Raising a lower bound with T1 and T2 operators, a few at a time: one C=S bond and two lone pairs of thioacetaldehyde with its C2–S bond stretched to 1.90 Å

Thioacetaldehyde (C₂H₄S, SMILES CC=S, with its heavy atoms numbered from the left), with its C2–S bond stretched from 1.61 to 1.90 Å. Its heavy atoms lie in the xy plane. We keep 8 electrons in 6 atom-centred combinations of RHF/6-31G* orbitals, and freeze the other 24. They are 1 = s(S), 2 = sp(C2→S), 3 = sp(S→C2), 4 = p(S), 5 = pz(C2), 6 = pz(S).

Let a_p and b_p remove an up and a down electron from orbital p, and E_pq = a_p†a_q + b_p†b_q. Then H = Σ h_pq E_pq + ½ Σ (pq|rs) (E_pq E_rs − δ_qr E_ps) is defined by these rounded integrals, with h_pq = h_qp and (pq|rs) = (qp|rs) = (rs|pq). Any others are set to zero. That can drop small repulsion integrals. With that and the rounding, this H is only a model of the active space. Energies are in millihartree.
h11 = −3527, h22 = −2939, h33 = −3321, h44 = −3050, h55 = −2376, h66 = −3046, h12 = −88, h13 = −276, h23 = −340, h24 = 8, h34 = 3, h56 = −55
(11|11) = 544, (11|22) = 279, (11|33) = 467, (11|44) = 462, (11|55) = 228, (11|66) = 460, (22|22) = 767, (22|33) = 397, (22|44) = 301, (22|55) = 581, (22|66) = 304, (33|33) = 559, (33|44) = 441, (33|55) = 303, (33|66) = 444, (44|44) = 459, (44|55) = 246, (44|66) = 409, (55|55) = 594, (55|66) = 253, (66|66) = 461
(12|12) = 5, (13|13) = 72, (14|14) = 96, (16|16) = 94, (23|23) = 15, (24|24) = 3, (25|25) = 65, (26|26) = 2, (34|34) = 36, (35|35) = 3, (36|36) = 38, (46|46) = 25, (56|56) = 4
(11|12) = 15, (11|13) = −27, (11|23) = −9, (11|56) = −8, (22|12) = −34, (22|13) = 63, (22|23) = 22, (22|24) = −2, (22|56) = −7, (33|12) = 3, (33|13) = 59, (33|23) = 23, (44|12) = 4, (44|13) = 22, (44|23) = 4, (44|56) = −3, (55|12) = −27, (55|13) = 44, (55|23) = 5, (55|56) = −14, (66|12) = 3, (66|13) = 25, (66|23) = 5, (66|56) = −3
(12|13) = −13, (13|23) = 18, (13|56) = 5, (14|24) = 2, (14|34) = 24, (15|16) = −6, (15|25) = −5, (16|25) = 11, (16|35) = 7, (16|36) = 27, (23|56) = 5, (24|34) = 2, (25|26) = 3, (25|35) = 4, (25|36) = 13, (26|35) = 2, (35|36) = 5

E₀ is the lowest energy of this finite-basis H for N↑ = 4 up and N↓ = 4 down electrons. Write u_p = a_p†a_p and d_p = b_p†b_p for the occupations. ⟨H⟩ is linear in the moments, the expectation values of normal-ordered products, which make up the reduced density matrices (RDMs). As H is real, we can take the state to be real, so that a product and its adjoint have the same moment. We also average every state over exchanging up and down, so that ⟨d1⟩ = ⟨u1⟩ and so on. Minimizing ⟨H⟩ over all values of the moments that meet a chosen set of necessary conditions is a semidefinite program, and gives a lower bound (the variational 2-RDM method, or bootstrap).

The N-representability conditions that we impose are:
- Sum rules: ⟨(N↑ − 4)X⟩ = ⟨(N↓ − 4)X⟩ = 0, where X is 1, a_p†a_q or b_p†b_q.
- The square O†O has ⟨O†O⟩ ≥ 0 for every real combination O of the operators in a chosen basis, so that their moment matrix ⟨A†B⟩ is positive semidefinite. It has a block for each way of changing N↑ and N↓, up to exchanging them: a†a (with b†b and 1), a†b, aa, ba, a†a†, a†b†, a and a†. Complete blocks give the P (pair), Q (hole pair) and G (particle–hole) conditions.

For a cubic operator O, the three-body terms cancel in the anticommutator {O†, O} = O†O + OO†, which we take as its square. So ⟨{O†, O}⟩ ≥ 0 is one more condition on the same moments (Erdahl). Cubic operators in the basis get blocks of their own, with entries ⟨{A†, B}⟩. The blocks are a†aa (with b†ba) and b†aa, which if complete give the T2 condition, and aaa and baa, which give T1. As in the T2′ condition, block a†aa can also take linear operators L′ and L″, through ⟨(O + L′)†(O + L′) + (O + L″)(O + L″)†⟩ ≥ 0.

This H is small enough to diagonalize, so we do that first. To make a trial state, we take the main kets of the exact lowest state, and optimize and round their amplitudes. This trial state, which we don't normalize, gives an upper bound. In its kets, pq creates the singlet pair a_p†b_q† + a_q†b_p†, and pp creates a_p†b_p†.
ψ = 500|11 22 44 66⟩ + 455|11 23 44 56⟩ + 421|11 23 44 66⟩ + 359|11 33 44 56⟩ + 331|11 22 44 56⟩ + 232|11 33 44 66⟩ + 180|11 33 44 55⟩ + 152|11 23 44 55⟩ + 85|11 22 44 55⟩ + 49|11 25 36 44⟩ − 33|11 44 55 66⟩ − 33|22 33 44 66⟩ − 32|12 33 44 66⟩ − 29|11 22 33 44⟩ − 27|13 22 44 56⟩ − 20|11 22 33 66⟩ − 19|22 33 44 56⟩ − 15|33 44 55 66⟩ + 14|12 33 44 55⟩ − 14|13 22 44 55⟩ − 14|23 44 55 66⟩ − 12|13 44 55 66⟩ − 11|11 22 33 56⟩ − 10|12 44 55 66⟩ + 9|13 22 44 66⟩ − 8|22 44 55 66⟩ − 4|11 24 33 56⟩ + 3|11 22 34 56⟩ − 3|15 26 33 44⟩
Its energy is U ≈ −15130.467, and its correlation energy, counted from the determinant of its most occupied natural orbitals, is 68. The orbitals hold 1.99, 1.07, 0.94, 2.00, 0.71 and 1.29 electrons. By the gap we mean U minus the lower bound, and by a gain or loss a rise or fall of the lower bound. We also use E₀ to judge our progress and decide when to stop.

We start with every linear and quadratic operator in the basis. The bound is then −15134.06.

At each step we look for single operators or small groups that would rule out the current minimizer, and shortlist them, mainly by cheap estimates that use ψ. We try each candidate by solving again, and keep the one that raises the bound most per operator. Those that we show or work through are picked afterwards: the winner, and a sample that favours large gains and violations. Choices are made before rounding, and ties or very near ties are broken arbitrarily. Gains, losses and computed bounds follow from the rounded gaps, so a very small gain or loss shows as zero. Moments, matrix entries, weights and other diagnostics are each rounded from unrounded values, so they can disagree in the last digits, or show as zero when small. Numbers are computed in floating point unless they are called proved. Proved bounds are rounded outwards, and the windows between them come from the printed numbers, as do percentages. By the minimizer we mean the optimal moments, taken near their analytic centre if they aren't unique.

The dual solution is a certificate: it writes ⟨H⟩ as the bound plus nonnegative terms, such as weighted squares. A term's slack is its value in ψ, so the slacks add up to the gap and show where the bound, or ψ, falls short. In a tight certificate, an operator's square can therefore have a large weight only if the operator nearly annihilates ψ. A certificate's split into squares isn't unique, so squares that we quote in different places can come from different splits.

Step 1. The gap is 3.59. We try 26 candidates, and show 5.
Terms with most slack, taking at most one from each block: the square of u2 + d2 + 0.83 u5 − 1.46 + … with weight 188 has 1.1.
The off-diagonal moments that lower the minimizer's energy most, relative to ψ, are ⟨a1†b1†b3a3⟩ = −0.018 (−0.014 in ψ; coefficient 144 in ⟨H⟩, counting every term with this moment), ⟨a3†b3†b4a4⟩ = −0.014 (−0.009 in ψ; coefficient 72 in ⟨H⟩), ⟨d3a1†a3⟩ = 0.0037 (0.0054 in ψ; coefficient 236 in ⟨H⟩) and ⟨a1†a2⟩ = 0.0109 (0.0098 in ψ; coefficient −352 in ⟨H⟩).
Gains from some candidates: b3†a6a3, b5†a3a2 and b6†a3a2 → 0.01; b3†a6a5, b5†a6a2 and b6†a5a2 → 0.02; b4†a5a4 → 0.06; b5†a5a2, b5†a6a3, b6†a5a2, b6†a5a3 and b6†a6a3 → 0.33; b3a3a2, b5a5a2, b6a5a2, b5a5a3 and b6a6a3 → 0.22.
A larger group can help where its members can't. So when progress is slow, we may also add many of a block's operators at once, and repeatedly drop those that the certificate needs least. Of the groups along the way that are small enough for one step (never over 14) and keep over 15% of the gain that the pruning starts with, we take the one that gains most per operator. Blocks that are hardly violated or lack fewer than four operators are left out. A dash means that the operators added gain too little to be worth pruning, or that pruning left no such group. In blocks a†aa, b†aa and baa the pruning starts from only 64 of the missing operators.
block | lowest eigenvalue if complete | missing operators | gain from all | group left by pruning | its gain | per operator
a†aa | −0.013 | 318 | 3.31 | – | – | –
b†aa | −0.0064 | 90 | 2.22 | b1†a5a1, b2†a5a2, b2†a5a3, b2†a6a3, b3†a5a2, b3†a6a2, b3†a5a3, b3†a6a3, b5†a3a2, b6†a3a2, b6†a6a5 | 0.94 | 0.085
baa | −0.0065 | 90 | 1.74 | b1a2a1, b3a3a1, b6a5a1, b2a3a2, b3a3a2, b4a4a2, b5a5a2, b6a5a2, b5a6a2, b6a6a2, b5a5a3, b6a6a3 | 0.96 | 0.080
We keep b1†a5a1, b2†a5a2, b2†a5a3, b2†a6a3, b3†a5a2, b3†a6a2, b3†a5a3, b3†a6a3, b5†a3a2, b6†a3a2 and b6†a6a5.

If a square averages to −v at the minimizer, forcing it up to zero should raise the bound by about kv²/2, where k is its stiffness. A new operator often gains more than that, since it allows other squares too. One extra solve gives the stiffness of every square: 1/k = gᵀ(∇²Φ)⁻¹g, where g is the gradient of that average with respect to the independent moments, and Φ = −μ Σ log det is the interior-point solver's barrier, summed over the blocks and scalar inequalities, at the central path's point with μ = gap/200.

Step 2. The gap is 2.650. We try 36 candidates, and show 9.
Slack in each block or other part of the certificate, leaving out any that rounds to zero: a†a 1.48, a†b 0.27, ba 0.11, a†a† 0.08, a†b† 0.44, b†aa 0.27.
Terms with most slack: the square of u2 + d2 + 0.83 u5 − 1.38 + … with weight 174 has 1.0.
The minimizer has ⟨u6⟩ = 0.642 (0.646 in ψ). For A = b6†a3a2, B = b6†a6a5, C = b5†a3a2 and D = b6†a3a1,
⟨{A†, A}⟩ = ⟨u6⟩ + ⟨u2u3⟩ − ⟨u2d6⟩ − ⟨u3d6⟩ = 0.00118
⟨{A†, B}⟩ = ⟨a2†a3†a6a5⟩ = −0.00138, ⟨{B†, B}⟩ = ⟨u6⟩ + ⟨u5u6⟩ − ⟨u5d6⟩ − ⟨u6d6⟩ = 0.0027
⟨{A†, C}⟩ = ⟨a5†a6⟩ − ⟨d2a5†a6⟩ − ⟨d3a5†a6⟩ = −0.00057, ⟨{B†, C}⟩ = 0, ⟨{C†, C}⟩ = ⟨u5⟩ + ⟨u2u3⟩ − ⟨u2d5⟩ − ⟨u3d5⟩ = 0.0028
⟨{A†, D}⟩ = ⟨u3a1†a2⟩ − ⟨d6a1†a2⟩ = 0.0102, ⟨{B†, D}⟩ = ⟨a1†a3†a6a5⟩ = 0.0000, ⟨{C†, D}⟩ = −⟨a1†b5†b6a2⟩ = 0.0059, ⟨{D†, D}⟩ = ⟨u6⟩ + ⟨u1u3⟩ − ⟨u1d6⟩ − ⟨u3d6⟩ = 0.202
So O = A + 0.5B + 0.3C − 0.06D has ⟨{O†, O}⟩ = −0.00032, against 0.00048 in ψ.
Adding b6†a3a1 would give the enlarged matrix the lowest eigenvalue −0.00046, whose eigenvector's square has stiffness 400000, which suggests a gain of 0.042. It gains 0.072.
Other candidates:
add | lowest eigenvector of the enlarged matrix | eigenvalue −v | eigenvector's square in ψ | k | kv²/2 | gain
b1†a5a2 | 0.7 b3†a6a2 + 0.5 b2†a6a3 + 0.3 b6†a6a5 − 0.019 b1†a5a2 + … | −0.000084 | 0.00054 | 1200000 | 0.004 | 0.016
b2†a5a1 | 0.6 b3†a6a2 + 0.4 b2†a6a3 + 0.4 b2†a5a2 − 0.03 b2†a5a1 + … | −0.00013 | 0.00039 | 2000000 | 0.017 | 0.032
b2†a6a2 | 0.6 b3†a6a2 + 0.5 b2†a6a2 + 0.4 b3†a6a3 + 0.3 b2†a6a3 + … | −0.00055 | 0.00046 | 95000 | 0.014 | 0.051
b3†a5a4 | 0.6 b3†a5a3 + 0.5 b1†a5a1 − 0.4 b3†a6a2 − 0.018 b3†a5a4 + … | −0.000050 | 0.00020 | 1400000 | 0.002 | 0.008
b4†a5a2 | 0.5 b2†a5a2 + 0.4 b1†a5a1 + 0.4 b3†a6a2 + 0.017 b4†a5a2 + … | −0.000083 | 0.00031 | 1700000 | 0.006 | 0.018
b4†a5a4 | 0.9 b4†a5a4 + 0.2 b2†a5a2 + 0.2 b3†a5a3 + 0.2 b1†a5a1 + … | −0.00030 | 0.000028 | 68000 | 0.003 | 0.019
b5†a2a1 | 0.9 b6†a3a2 + 0.3 b5†a3a2 + 0.2 b3†a6a2 + 0.04 b5†a2a1 + … | −0.00044 | 0.00022 | 400000 | 0.039 | 0.064
b6†a2a1 | 0.9 b6†a3a2 + 0.4 b5†a3a2 + 0.1 b2†a5a3 − 0.06 b6†a2a1 + … | −0.00043 | 0.00024 | 390000 | 0.036 | 0.065
We keep b6†a3a1, which takes two electrons from s(S) and sp(S→C2) and puts one into pz(S). The new certificate has b6†a3a1 in the square of b6†a3a2 + 0.5 b5†a3a2 + 0.41 b2†a5a3 − 0.05 b6†a3a1 + …, with weight 192, and its cross terms with b6†a3a1 supply −18 of the coefficient −60 of ⟨u3a1†a2⟩ in ⟨H⟩.

Step 3. The gap is 2.578. We try 37 candidates, and show 10.
The minimizer has ⟨u5d6⟩ = 0.315 (0.310 in ψ) and ⟨u6⟩ = 0.6424 (0.6456 in ψ). For A = b6†a5a3, B = b5†a5a2 and C = b6†a5a2,
⟨{A†, A}⟩ = ⟨u6⟩ + ⟨u3u5⟩ − ⟨u3d6⟩ − ⟨u5d6⟩ = 0.24301
⟨{A†, B}⟩ = −⟨a2†b6†b5a3⟩ = −0.26158, ⟨{B†, B}⟩ = ⟨u5⟩ + ⟨u2u5⟩ − ⟨u2d5⟩ − ⟨u5d5⟩ = 0.3359
⟨{A†, C}⟩ = ⟨u5a2†a3⟩ − ⟨d6a2†a3⟩ = −0.13234, ⟨{B†, C}⟩ = ⟨a5†a6⟩ − ⟨d2a5†a6⟩ − ⟨d5a5†a6⟩ = 0.08806, ⟨{C†, C}⟩ = ⟨u6⟩ + ⟨u2u5⟩ − ⟨u2d6⟩ − ⟨u5d6⟩ = 0.1250
So O = A + 0.61B + 0.6C has ⟨{O†, O}⟩ = −0.00048, against 0.0029 in ψ.
Adding b5†a5a2, b6†a5a2 and b6†a5a3 would give eigenvalue −0.00033 and stiffness 54000, so we expect 0.003. They gain 0.004, though none of them helps alone.
Other candidates:
add | eigenvector | −v | in ψ | k | kv²/2 | gain
b1†a6a1, b5†a3a1 | 0.6 b3†a6a2 − 0.4 b1†a6a1 + 0.4 b6†a3a2 + 0.3 b2†a6a3 + … | −0.00054 | 0.00035 | 420000 | 0.061 | 0.117
b1†a5a2, b1†a6a2, b1†a6a3 | 0.4 b3†a6a2 − 0.4 b3†a5a2 + 0.4 b1†a5a1 − 0.4 b2†a5a3 + … | −0.00063 | 0.00046 | 490000 | 0.10 | 0.148
b2†a5a1 | 0.5 b3†a6a2 + 0.5 b2†a5a2 + 0.4 b2†a6a3 − 0.04 b2†a5a1 + … | −0.00018 | 0.00033 | 2000000 | 0.032 | 0.052
b2†a6a1 | 0.6 b6†a3a2 − 0.5 b3†a5a3 − 0.5 b2†a5a2 + 0.03 b2†a6a1 + … | −0.000090 | 0.00015 | 1300000 | 0.005 | 0.016
b2†a6a2 | 0.6 b3†a6a2 + 0.5 b2†a6a2 + 0.4 b6†a6a5 + 0.3 b2†a6a3 + … | −0.00038 | 0.00037 | 150000 | 0.011 | 0.048
b2†a6a2, b5†a3a1 | 0.6 b3†a6a2 + 0.4 b2†a6a2 + 0.3 b3†a6a3 + 0.3 b2†a6a3 + … | −0.00062 | 0.00033 | 150000 | 0.029 | 0.108
b3†a5a1 | 0.6 b3†a6a2 + 0.4 b2†a5a2 + 0.3 b2†a6a3 + 0.04 b3†a5a1 + … | −0.00017 | 0.00033 | 2100000 | 0.030 | 0.053
b3†a6a1 | 0.5 b6†a3a2 − 0.5 b2†a5a2 − 0.4 b3†a5a3 − 0.021 b3†a6a1 + … | −0.00010 | 0.00022 | 2300000 | 0.012 | 0.027
b5†a6a5 | 0.5 b5†a6a5 − 0.5 b3†a5a3 + 0.4 b6†a6a5 + 0.4 b3†a6a2 + … | −0.00019 | 0.00016 | 150000 | 0.003 | 0.017
We keep b1†a6a1 and b5†a3a1.

Step 4. The gap is 2.461. We try 33 candidates, and show 7.
The minimizer has ⟨u6d6⟩ = 0.328 (0.335 in ψ) and ⟨a2†a5†a6a3⟩ = 0.164 (0.170 in ψ; coefficient 12 in ⟨H⟩). For A = b2†b5a5, B = b2†b6a6, C = b3†b6a6 and D = b3†b5a6,
⟨{A†, A}⟩ = ⟨u2⟩ − ⟨u2u5⟩ − ⟨u2d5⟩ + ⟨u5d5⟩ = 0.2450
⟨{A†, B}⟩ = ⟨a5†b5†b6a6⟩ = 0.10767, ⟨{B†, B}⟩ = ⟨u2⟩ − ⟨u2u6⟩ − ⟨u2d6⟩ + ⟨u6d6⟩ = 0.1266
⟨{A†, C}⟩ = 0, ⟨{B†, C}⟩ = ⟨a2†a3⟩ − ⟨u6a2†a3⟩ − ⟨d6a2†a3⟩ = −0.1323, ⟨{C†, C}⟩ = ⟨u3⟩ − ⟨u3u6⟩ − ⟨u3d6⟩ + ⟨u6d6⟩ = 0.2434
⟨{A†, D}⟩ = −⟨a2†b6†b5a3⟩ = −0.26094, ⟨{B†, D}⟩ = −⟨a2†a5†a6a3⟩ = −0.1642, ⟨{C†, D}⟩ = −⟨u3a5†a6⟩ + ⟨d6a5†a6⟩ = 0.1092, ⟨{D†, D}⟩ = ⟨u3⟩ − ⟨u3u5⟩ − ⟨u3d6⟩ + ⟨u5d6⟩ = 0.3359
So O = A − 0.7B − 0.68C + 0.64D has ⟨{O†, O}⟩ = −0.0014, against 0.0078 in ψ.
Adding b2†b5a5, b2†b6a6, b3†b5a6 and b3†b6a6 would give eigenvalue −0.00069 and stiffness 24000, so we expect 0.006. They gain 0.008.
Other candidates:
add | eigenvector | −v | in ψ | k | kv²/2 | gain
b2†a5a1, b2†a6a2, b3†a5a1, b5†a6a5 | 0.6 b2†a6a2 − 0.4 b5†a6a5 + 0.4 b3†a6a3 + 0.3 b3†a6a2 + … | −0.0011 | 0.00021 | 100000 | 0.061 | 0.221
b2†a6a2 | 0.5 b2†a6a2 + 0.5 b3†a6a2 + 0.4 b3†a6a3 + 0.3 b6†a6a5 + … | −0.00052 | 0.00025 | 110000 | 0.015 | 0.048
b3†a6a4 | 0.6 b3†a6a2 − 0.5 b3†a5a3 + 0.3 b2†a6a3 + 0.013 b3†a6a4 + … | −0.000059 | 0.00024 | 1800000 | 0.003 | 0.015
b4†a5a2 | 0.5 b2†a5a2 + 0.5 b3†a6a2 + 0.3 b1†a5a1 + 0.021 b4†a5a2 + … | −0.00011 | 0.00033 | 1500000 | 0.009 | 0.023
b5†a5a2, b5†a6a3, b6†a5a2, b6†a5a3 | 0.7 b6†a5a3 + 0.5 b6†a5a2 + 0.3 b5†a5a2 + 0.2 b5†a6a3 | −0.0014 | 0.0021 | 34000 | 0.033 | 0.035
b5a5a2, b6a5a2, b5a5a3, b6a6a3 | 0.7 b5a5a3 + 0.5 b5a5a2 − 0.4 b6a5a2 − 0.2 b6a6a3 | −0.00064 | 0.0025 | 30000 | 0.006 | 0.008
We keep b2†a5a1, b2†a6a2, b3†a5a1 and b5†a6a5. To see why b2†a6a2 and b3†a6a3 go together, note that b2†a6a2|11 23 44 56⟩ = −b3†a6a3|11 23 44 56⟩ and b2†a6a2|11 25 36 44⟩ = b3†a6a3|11 23 44 56⟩. In ψ, |11 23 44 56⟩ and |11 25 36 44⟩ have amplitudes 455 and 49, so they cancel in b2†a6a2 + 0.89 b3†a6a3. Its square averages to 0.0027 in ψ, against 0.27 for b2†a6a2 alone. The new certificate has b2†a6a2 in the square of b6†a3a2 + 0.85 b2†a6a2 + 0.69 b3†a6a3 − 0.46 b5†a6a5 + …, with weight 98, and its cross terms with b2†a6a2 supply 76 of the coefficient 130 of ⟨a2†b5†b2a5⟩ in ⟨H⟩.

Step 5. The gap is 2.240. We try 38 candidates, and show 10.
The minimizer has ⟨u5d6⟩ = 0.315 (0.310 in ψ) and ⟨u6⟩ = 0.642 (0.646 in ψ). For A = b6†a5a3, B = b5†a5a2 and C = b6†a5a2,
⟨{A†, A}⟩ = ⟨u6⟩ + ⟨u3u5⟩ − ⟨u3d6⟩ − ⟨u5d6⟩ = 0.24264
⟨{A†, B}⟩ = −⟨a2†b6†b5a3⟩ = −0.26088, ⟨{B†, B}⟩ = ⟨u5⟩ + ⟨u2u5⟩ − ⟨u2d5⟩ − ⟨u5d5⟩ = 0.3343
⟨{A†, C}⟩ = ⟨u5a2†a3⟩ − ⟨d6a2†a3⟩ = −0.13187, ⟨{B†, C}⟩ = ⟨a5†a6⟩ − ⟨d2a5†a6⟩ − ⟨d5a5†a6⟩ = 0.08758, ⟨{C†, C}⟩ = ⟨u6⟩ + ⟨u2u5⟩ − ⟨u2d6⟩ − ⟨u5d6⟩ = 0.1251
So O = A + 0.62B + 0.6C has ⟨{O†, O}⟩ = −0.00039, against 0.0029 in ψ.
Adding b5†a5a2, b6†a5a2 and b6†a5a3 would give eigenvalue −0.00025 and stiffness 67000, so we expect 0.002. They gain 0.002, though none of them helps alone.
Other candidates:
add | eigenvector | −v | in ψ | k | kv²/2 | gain
b1†a5a2 | 0.6 b1†a6a1 − 0.3 b2†a6a2 − 0.3 b3†a6a3 − 0.04 b1†a5a2 + … | −0.00017 | 0.00026 | 710000 | 0.010 | 0.037
b1†a6a2 | 0.6 b1†a6a1 − 0.4 b2†a6a2 + 0.3 b3†a5a1 + 0.05 b1†a6a2 + … | −0.00019 | 0.00026 | 750000 | 0.014 | 0.042
b1†a5a3, b1†a6a3 | 0.5 b2†a5a2 + 0.5 b3†a5a3 − 0.5 b1†a5a1 + 0.2 b1†a6a1 + … | −0.00039 | 0.00021 | 410000 | 0.031 | 0.077
b1†a5a3, b1†a6a3, b6†a2a1 | 0.5 b1†a5a1 − 0.4 b3†a5a3 − 0.4 b2†a5a2 − 0.4 b1†a6a1 + … | −0.00054 | 0.00032 | 310000 | 0.045 | 0.116
b2†a6a4 | 0.5 b2†a6a2 − 0.4 b5†a6a5 − 0.4 b2†a5a3 + 0.023 b2†a6a4 + … | −0.00012 | 0.00021 | 320000 | 0.002 | 0.018
b3†a6a1 | 0.5 b2†a5a3 + 0.5 b5†a6a5 − 0.4 b2†a6a2 − 0.07 b3†a6a1 + … | −0.00010 | 0.00022 | 200000 | 0.001 | 0.007
b4†a5a4 | 0.7 b4†a5a4 − 0.5 b2†a5a3 − 0.3 b3†a5a2 + 0.2 b3†a6a2 + … | −0.00020 | 0.00016 | 92000 | 0.002 | 0.020
b5†a2a1, b6†a2a1 | 0.4 b6†a2a1 − 0.4 b6†a3a2 − 0.4 b5†a3a2 + 0.4 b2†a5a3 + … | −0.00050 | 0.00075 | 180000 | 0.023 | 0.045
b6†a2a1 | 0.5 b2†a5a3 − 0.5 b6†a6a5 − 0.4 b3†a6a2 + 0.09 b6†a2a1 + … | −0.000028 | 0.00032 | 990000 | <0.001 | 0.004
We keep b1†a6a2, which takes two electrons from sp(C2→S) and pz(S) and puts one into s(S).

Step 6. The gap is 2.198. We try 31 candidates, and show 9.
add | eigenvector | −v | in ψ | k | kv²/2 | gain
b1†a5a3 | 0.4 b3†a6a2 − 0.4 b2†a5a3 + 0.4 b2†a5a2 + 0.2 b1†a5a3 + … | −0.00035 | 0.00021 | 450000 | 0.028 | 0.051
b1†a6a3 | 0.5 b1†a5a1 − 0.4 b1†a6a1 + 0.3 b6†a3a2 − 0.3 b1†a6a3 + … | −0.00044 | 0.00031 | 450000 | 0.044 | 0.079
b2†a6a1 | 0.5 b1†a6a1 + 0.5 b3†a6a2 + 0.4 b2†a5a3 + 0.1 b2†a6a1 + … | −0.00021 | 0.00014 | 500000 | 0.011 | 0.026
b3†a6a1 | 0.5 b1†a6a1 + 0.5 b2†a5a3 + 0.4 b3†a6a2 − 0.09 b3†a6a1 + … | −0.00018 | 0.00018 | 430000 | 0.007 | 0.020
b3†a6a4 | 0.6 b2†a6a2 − 0.4 b2†a5a3 + 0.4 b3†a5a3 − 0.021 b3†a6a4 + … | −0.00015 | 0.00025 | 350000 | 0.004 | 0.020
b4†a6a1 | 0.6 b3†a6a2 + 0.4 b2†a5a2 − 0.3 b3†a5a2 + 0.2 b4†a6a1 + … | −0.000072 | 0.00034 | 1100000 | 0.003 | 0.014
b4†a5a3 | 0.5 b3†a6a2 + 0.4 b2†a5a2 − 0.3 b3†a5a2 − 0.023 b4†a5a3 + … | −0.00018 | 0.00039 | 630000 | 0.010 | 0.028
b5†a4a2 | 0.5 b6†a3a2 + 0.5 b3†a6a2 − 0.3 b1†a6a1 + 0.015 b5†a4a2 + … | −0.000071 | 0.00032 | 950000 | 0.002 | 0.015
b6†a4a2 | 0.7 b6†a3a2 + 0.4 b3†a6a2 − 0.4 b1†a6a1 − 0.024 b6†a4a2 + … | −0.000071 | 0.00025 | 1100000 | 0.003 | 0.017
We keep b1†a6a3, which takes two electrons from sp(S→C2) and pz(S) and puts one into s(S). Note that (b1†a6a3)†|11 23 44 56⟩ = −(b1†a6a2)†|11 33 44 56⟩. These kets have amplitudes 455 and 359 in ψ, so they cancel in the adjoint of b1†a6a3 + 1.3 b1†a6a2. Its square averages to 0.034 in ψ, against 0.18 for b1†a6a3 alone. The new certificate has b1†a6a3 in the square of b6†a3a2 − 0.98 b1†a6a1 + 0.94 b1†a5a1 − 0.51 b1†a6a3 − 0.48 b1†a6a2 + …, with weight 68, and its cross terms with b1†a6a3 supply −33 of the coefficient −36 of ⟨d1a2†a3⟩ in ⟨H⟩.

Step 7. The gap is 2.119. We try 35 candidates, and show 7.
add | eigenvector | −v | in ψ | k | kv²/2 | gain
b1†a5a2 | 0.5 b2†a5a3 + 0.4 b3†a5a2 − 0.4 b2†a5a2 + 0.1 b1†a5a2 + … | −0.00033 | 0.00017 | 660000 | 0.036 | 0.059
b1†a5a3 | 0.4 b2†a5a3 − 0.4 b2†a5a2 − 0.4 b3†a6a2 − 0.1 b1†a5a3 + … | −0.00034 | 0.00017 | 480000 | 0.028 | 0.053
b2†a5a4 | 0.5 b3†a5a3 + 0.4 b2†a6a2 − 0.4 b2†a5a3 + 0.03 b2†a5a4 + … | −0.00015 | 0.00024 | 480000 | 0.005 | 0.022
b3†a6a4 | 0.5 b2†a6a2 − 0.4 b2†a5a3 + 0.4 b3†a5a3 − 0.022 b3†a6a4 + … | −0.00016 | 0.00026 | 400000 | 0.005 | 0.024
b4†a5a2 | 0.5 b3†a6a2 + 0.5 b2†a5a2 − 0.4 b3†a5a2 + 0.03 b4†a5a2 + … | −0.00021 | 0.00048 | 660000 | 0.015 | 0.032
b5†a4a2 | 0.4 b6†a3a2 + 0.4 b3†a6a2 − 0.4 b1†a6a1 + 0.019 b5†a4a2 + … | −0.00011 | 0.00039 | 1000000 | 0.006 | 0.019
b6†a4a2 | 0.5 b6†a3a2 − 0.4 b1†a6a1 − 0.4 b3†a5a3 − 0.03 b6†a4a2 + … | −0.000094 | 0.00034 | 1400000 | 0.006 | 0.020
We keep b1†a5a2, which takes two electrons from sp(C2→S) and pz(C2) and puts one into s(S).

Step 8. The gap is 2.060. We try 31 candidates, and show 8.
add | eigenvector | −v | in ψ | k | kv²/2 | gain
b1†a5a4 | 0.5 b2†a5a3 − 0.4 b6†a6a5 − 0.3 b2†a6a2 + 0.2 b1†a5a4 + … | −0.000069 | 0.00017 | 360000 | 0.001 | 0.008
b4†a5a2 | 0.5 b2†a5a2 + 0.4 b3†a6a2 − 0.4 b3†a5a2 + 0.03 b4†a5a2 + … | −0.00025 | 0.00033 | 520000 | 0.016 | 0.035
b4†a6a2 | 0.5 b2†a5a2 + 0.4 b3†a6a2 − 0.4 b3†a5a2 − 0.04 b4†a6a2 + … | −0.00025 | 0.00034 | 430000 | 0.013 | 0.033
b4†a5a3 | 0.5 b2†a5a2 + 0.4 b3†a6a2 − 0.4 b3†a5a2 − 0.03 b4†a5a3 + … | −0.00027 | 0.00034 | 460000 | 0.017 | 0.037
b4†a5a4 | 0.7 b4†a5a4 + 0.4 b6†a6a5 + 0.3 b3†a5a3 + 0.3 b2†a5a2 + … | −0.00033 | 0.000047 | 97000 | 0.005 | 0.034
b5†a4a2 | 0.5 b6†a3a2 − 0.4 b5†a3a2 + 0.4 b3†a6a2 + 0.02 b5†a4a2 + … | −0.00013 | 0.00042 | 620000 | 0.005 | 0.019
b5†a4a3 | 0.5 b6†a3a2 + 0.4 b3†a6a2 − 0.4 b3†a5a3 + 0.021 b5†a4a3 + … | −0.00010 | 0.00038 | 820000 | 0.004 | 0.015
b6†a4a3 | 0.6 b6†a3a2 − 0.4 b3†a5a3 − 0.4 b1†a6a1 − 0.03 b6†a4a3 + … | −0.00012 | 0.00038 | 830000 | 0.006 | 0.020
We keep b4†a5a3, which takes two electrons from sp(S→C2) and pz(C2) and puts one into p(S).

Step 9. The gap is 2.023. We try 31 candidates, and show 8.
The minimizer has ⟨u6d6⟩ = 0.327 (0.335 in ψ) and ⟨a2†a5†a6a3⟩ = 0.164 (0.170 in ψ; coefficient 12 in ⟨H⟩). For A = b2†b5a5, B = b2†b6a6, C = b3†b6a6 and D = b3†b5a6,
⟨{A†, A}⟩ = ⟨u2⟩ − ⟨u2u5⟩ − ⟨u2d5⟩ + ⟨u5d5⟩ = 0.2446
⟨{A†, B}⟩ = ⟨a5†b5†b6a6⟩ = 0.10802, ⟨{B†, B}⟩ = ⟨u2⟩ − ⟨u2u6⟩ − ⟨u2d6⟩ + ⟨u6d6⟩ = 0.1267
⟨{A†, C}⟩ = 0, ⟨{B†, C}⟩ = ⟨a2†a3⟩ − ⟨u6a2†a3⟩ − ⟨d6a2†a3⟩ = −0.1318, ⟨{C†, C}⟩ = ⟨u3⟩ − ⟨u3u6⟩ − ⟨u3d6⟩ + ⟨u6d6⟩ = 0.2441
⟨{A†, D}⟩ = −⟨a2†b6†b5a3⟩ = −0.26128, ⟨{B†, D}⟩ = −⟨a2†a5†a6a3⟩ = −0.1641, ⟨{C†, D}⟩ = −⟨u3a5†a6⟩ + ⟨d6a5†a6⟩ = 0.1084, ⟨{D†, D}⟩ = ⟨u3⟩ − ⟨u3u5⟩ − ⟨u3d6⟩ + ⟨u5d6⟩ = 0.3353
So O = A − 0.7B − 0.7C + 0.66D has ⟨{O†, O}⟩ = −0.0015, against 0.0078 in ψ.
Adding b2†b5a5, b2†b6a6, b3†b5a6 and b3†b6a6 would give eigenvalue −0.00072 and stiffness 27000, so we expect 0.007. They gain 0.007.
Other candidates:
add | eigenvector | −v | in ψ | k | kv²/2 | gain
a3†a6a5, b2†b5a5, b2†b6a6, b3†b5a6, b3†b6a6 | 0.6 b2†b5a5 − 0.5 b2†b6a6 − 0.4 b3†b6a6 − 0.4 a3†a6a5 + … | −0.0012 | 0.0028 | 25000 | 0.018 | 0.019
b1†a5a3 | 0.5 b1†a5a3 + 0.4 b1†a5a1 + 0.4 b1†a5a2 + 0.3 b1†a6a3 + … | −0.00026 | 0.00062 | 270000 | 0.009 | 0.016
b3†a6a1 | 0.5 b2†a5a3 + 0.4 b6†a3a2 + 0.3 b6†a6a5 − 0.06 b3†a6a1 + … | −0.000074 | 0.00014 | 450000 | 0.001 | 0.009
b5†a5a2, b5†a6a2, b5†a6a3, b6†a6a1, b6†a5a3 | 0.7 b6†a5a3 + 0.4 b5†a6a3 + 0.4 b5†a5a2 − 0.4 b5†a6a2 + … | −0.0023 | 0.0012 | 35000 | 0.093 | 0.109
b5†a5a2, b5†a6a3, b6†a5a2, b6†a5a3, b6†a6a3 | 0.8 b6†a5a3 + 0.4 b5†a5a2 + 0.3 b6†a5a2 + 0.3 b5†a6a3 + … | −0.0022 | 0.0010 | 41000 | 0.10 | 0.124
b6†a2a1 | 0.5 b1†a5a1 − 0.5 b1†a6a1 − 0.5 b3†a5a3 − 0.2 b6†a2a1 + … | −0.000076 | 0.00021 | 850000 | 0.002 | 0.010
b5a5a2, b6a5a2, b5a5a3, b5a6a3, b6a6a3 | 0.8 b5a5a3 − 0.4 b6a5a2 + 0.3 b5a5a2 − 0.3 b6a6a3 + … | −0.0020 | 0.0013 | 35000 | 0.070 | 0.084
We keep b5†a5a2, b5†a6a3, b6†a5a2, b6†a5a3 and b6†a6a3. The new certificate has b5†a5a2 in the square of b6†a5a3 + 0.55 b5†a5a2 + 0.37 b6†a5a2 + 0.27 b5†a6a3 + …, with weight 81, and its cross terms with b5†a5a2 supply −33 of the coefficient −56 of ⟨d5a5†a6⟩ in ⟨H⟩.

In tables, O combines the new operators, and perhaps some already in the basis, so that its square has a negative average at the minimizer.

Steps 10 to 12, showing only what we keep:
step | gap | add | O | ⟨{O†, O}⟩ | in ψ | gain
10 | 1.899 | b5†a6a1 | b6†a5a3 + 0.55 b5†a5a2 + 0.35 b6†a5a2 + 0.3 b5†a6a3 + 0.23 b6†a6a3 − 0.04 b5†a6a1 | −0.00058 | 0.00067 | 0.055
11 | 1.844 | b1†a5a3 | b1†a5a1 + 0.21 b2†a5a1 + 0.2 b1†a5a2 + 0.2 b3†a5a1 + 0.18 b1†a5a3 − 0.02 b6†a3a1 | −0.000050 | 0.00018 | 0.044
12 | 1.800 | b4†a5a4 | b4†a5a4 | −0.00028 | 0.000025 | 0.029

At steps 2 and 9 we also tried adding many operators at once and pruning them, but got no better small group. With 30 operators added, the bound is −15132.238 and the gap is 1.771. We stop here, after trying two more steps and undoing them, because they gain little per operator. The first one's best candidate, b2†a6a5 and b6†a6a1, would gain 0.038, which is only 0.019 per operator. Adding many operators at once and pruning them gives no better small group.

To judge what completing one block would gain, we can add up kv²/2 over the negative eigenvectors that it would have at the last minimizer:
block | lowest eigenvalue | Σ kv²/2 | gain
a†aa | −0.0038 | 1.5 | 1.500
b†aa | −0.0011 | 0.18 | 0.402
aaa | 0.0002 | 0 | 0.000
baa | −0.0012 | 0.090 | 0.271
Completing every cubic block would leave a gap of 0.267.

To see which of the first 11 choices still matter, we take each out of the final basis in turn:
operators | gain when added | loss if removed now
b1†a5a1, b2†a5a2, b2†a5a3, b2†a6a3, b3†a5a2, b3†a6a2, b3†a5a3, b3†a6a3, b5†a3a2, b6†a3a2, b6†a6a5 | 0.94 | 1.30
b6†a3a1 | 0.072 | 0.073
b1†a6a1, b5†a3a1 | 0.117 | 0.133
b2†a5a1, b2†a6a2, b3†a5a1, b5†a6a5 | 0.221 | 0.255
b1†a6a2 | 0.042 | 0.070
b1†a6a3 | 0.079 | 0.049
b1†a5a2 | 0.059 | 0.046
b4†a5a3 | 0.037 | 0.011
b5†a5a2, b5†a6a3, b6†a5a2, b6†a5a3, b6†a6a3 | 0.124 | 0.220
b5†a6a1 | 0.055 | 0.069
b1†a5a3 | 0.044 | 0.046

The sum-of-squares certificate for the conditions that we chose, rounded to rational numbers and verified in exact arithmetic, proves E₀ ≥ −15132.238. These are some of its main squares:
weight | operator | slack
287 | b1†a5a1 + 0.56 b6†a3a2 − 0.45 b4†a5a4 − 0.33 b3†a6a2 + … | 0.03
154 | b3†a5a3 + 0.65 b2†a5a2 + 0.59 b5†a3a2 + 0.56 b1†a6a1 + … | 0.05
131 | b6†a3a2 − 0.41 b1†a6a1 + 0.27 b3†a6a2 + 0.22 b2†a5a2 + … | 0.03
119 | b6†a5a3 + 0.57 b5†a5a2 + 0.33 b6†a5a2 + 0.25 b5†a6a3 + … | 0.05
41 | b2†a6a2 + 0.83 b3†a6a3 − 0.62 b5†a6a5 + 0.61 b4†a5a4 + … | 0.08
33 | b3†a6a2 − 0.8 b3†a5a2 − 0.67 b5†a3a2 + 0.62 b2†a5a2 + … | 0.03
Note that (b3†a5a3)†|11 23 44 56⟩ = −(b2†a5a2)†|11 23 44 56⟩ and (b3†a5a3)†|11 25 36 44⟩ = (b2†a5a2)†|11 23 44 56⟩. In ψ, |11 23 44 56⟩ and |11 25 36 44⟩ have amplitudes 455 and 49, so they cancel in the adjoint of b3†a5a3 + 0.89 b2†a5a2. Its square averages to 0.0027 in ψ, against 0.27 for b3†a5a3 alone.
Note that b3†a6a2|11 22 44 66⟩ = −b2†a5a2|11 23 44 56⟩. These kets have amplitudes 500 and 455 in ψ, so they cancel in b3†a6a2 + 1.1 b2†a5a2. Its square averages to 0.072 in ψ, against 0.26 for b3†a6a2 alone.

With the trial state, we have proved −15132.238 ≤ E₀ ≤ −15130.466, a window of 1.772, or 2.6% of ψ's correlation energy. Our earlier diagonalization gave E₀ ≈ −15130.536, so the lower bound is off by 1.702 and the upper by 0.070.